Temple and Lehmann bounds for a sum of two powers in the s wave

In the continuum in three dimensions, H = −∇² + V(r) (ħ = 1, mass ½), with V(r) = r^(3/2) + 0.2√r. Bound the lowest level E with ℓ = 0, using N-term polynomials in r times r e^(−1.25r) or in r² times r e^(−0.4r²) as reduced radial functions. Errors are relative to the kinetic energy.

Bounds are rounded outwards (lower ones down, upper ones up), and Temple's parameter ρ is rounded down. Errors and the gap come from the printed numbers.

Temple's bound, E ≥ ⟨H⟩ − σ²/(ρ − ⟨H⟩) with σ² = ⟨H²⟩ − ⟨H⟩², follows from (H − E)(H − ρ) ≥ 0. It needs a ρ above ⟨H⟩ and no higher than the rest of this sector's spectrum. Interval arithmetic shows V ≥ 14.7677 − 0.00103684/sinh²(0.23r) − 14.3888 sech²(0.23r). That Pöschl–Teller potential, a constant plus α²s(s − 1)/sinh²(αr) − α²b(b + 1) sech²(αr) with α = 0.23, s = 0.98 and b = 16, adds −α²(b − s − 2n)² to that constant for n nodes. It therefore has its second level at 14.7677 − (0.23·13.02)² ≈ 5.800, so take ρ = 5.8. For reference, node counting gives 2.92790442 < E < 2.92790443, with a kinetic energy near 1.19. The tables give the N-term Ritz upper bound, that state's variance and Temple bound, and Lehmann's lower bound. Brackets give errors from the middle of the node count's interval.

For u = r e^(−1.25r), Hu/u = 2.5/r − 1.5625 + 0.2√r + r^(3/2). ⟨1/r⟩ = 5/4 = 1.25, ⟨√r⟩ = 3√10 √π/16 ≈ 1.05094 and ⟨r^(3/2)⟩ = 21√10 √π/80 ≈ 1.47131, so ⟨H⟩ ≈ 3.24400. The square is 6.25/r² − 7.8125/r + 1/√r + 2.44140625 + 4.375√r + 0.04r − 3.125r^(3/2) + 0.4r² + r³, so ⟨H²⟩ ≈ 19.5313 − 9.7656 + 1.0509 + 2.4414 + 4.5978 + 0.0480 − 4.5978 + 0.7680 + 3.8400 ≈ 17.914 and σ² ≈ 7.390. Temple subtracts 7.390/2.556 ≈ 2.891.
With u normalized and ru added, the matrices of 1, H and H² are S ≈ [[1, 1.2], [1.2, 1.92]], H ≈ [[3.244, 3.56762], [3.56762, 7.35606]] and G ≈ [[17.914, 6.83928], [6.83928, 37.1698]]. From the unrounded entries, Ritz's equation is λ² − 10.4630λ + 23.1982 ≈ 0. Lehmann's bound, the best Temple bound in the span, is the root below ρ of det(G − ρH − λ(H − ρS)), here λ² − 41.4447λ + 101.235 ≈ 0.
N | Ritz | its σ² | its Temple bound | Lehmann
1 | 3.25 (27%) | 7.39 | 0.35 (217%) | 0.35 (217%)
2 | 3.19 (22%) | 3.94 | 1.68 (105%) | 2.60 (28%)
3 | 2.967 (3.3%) | 0.383 | 2.831 (8.1%) | 2.878 (4.2%)
4 | 2.941 (1.1%) | 0.792 | 2.66 (23%) | 2.879 (4.1%)
6 | 2.93055 (0.22%) | 0.0562 | 2.910 (1.5%) | 2.9239 (0.34%)
8 | 2.92829 (0.032%) | 0.0432 | 2.913 (1.3%) | 2.9257 (0.19%)
At N = 8 (0.1 s), the Ritz state's innermost 1% of probability carries 84% of σ², and its outermost 1% carries 4%.

For u = r e^(−0.4r²), Hu/u = 2.4 + 0.2√r + r^(3/2) − 0.64r². ⟨√r⟩ ≈ 1.0965479, ⟨r^(3/2)⟩ ≈ 1.5113626 and ⟨r²⟩ = 15/8 = 1.875, so ⟨H⟩ ≈ 2.930672. The square is 5.76 + 0.96√r + 0.04r + 4.8r^(3/2) − 2.672r² − 0.256r^(5/2) + r³ − 1.28r^(7/2) + 0.4096r⁴, so ⟨H²⟩ ≈ 5.76000 + 1.05269 + 0.05046 + 7.25454 − 5.01000 − 0.61407 + 3.15392 − 5.44091 + 2.40000 ≈ 8.60663 and σ² ≈ 0.01779. Temple subtracts 0.01779/2.869 ≈ 0.006201.
Adding r²u gives S ≈ [[1, 1.875], [1.875, 5.85938]], H ≈ [[2.93067, 5.48045], [5.48045, 24.0739]] and G ≈ [[8.60663, 16.0421], [16.0421, 111.717]]. From the unrounded entries, Ritz's equation is λ² − 8.829476λ + 17.28737 ≈ 0. Lehmann's is λ² − 9.959491λ + 20.57523 ≈ 0.
N | Ritz | its σ² | its Temple bound | Lehmann
1 | 2.9307 (0.23%) | 0.0178 | 2.9244 (0.29%) | 2.9244 (0.29%)
2 | 2.9307 (0.23%) | 0.0178 | 2.9244 (0.29%) | 2.9248 (0.26%)
3 | 2.92815 (0.021%) | 0.002872 | 2.92714 (0.064%) | 2.92728 (0.052%)
4 | 2.92801 (0.0089%) | 0.00151 | 2.92748 (0.036%) | 2.92749 (0.035%)
6 | 2.927923 (0.0016%) | 0.000415 | 2.92777 (0.011%) | 2.92777 (0.011%)
8 | 2.9279099 (0.00046%) | 0.000175 | 2.927848 (0.0047%) | 2.927849 (0.0047%)
At N = 8 (0.1 s), the Ritz state's innermost 1% of probability carries 38% of σ², and its outermost 1% carries 10%. The node count's ρ = 5.86 would take Lehmann's bound to 2.927854 (0.0042%).

With ρ = 5.8, the tables give at best 2.927849 ≤ E ≤ 2.9279099, a gap of 0.0051%.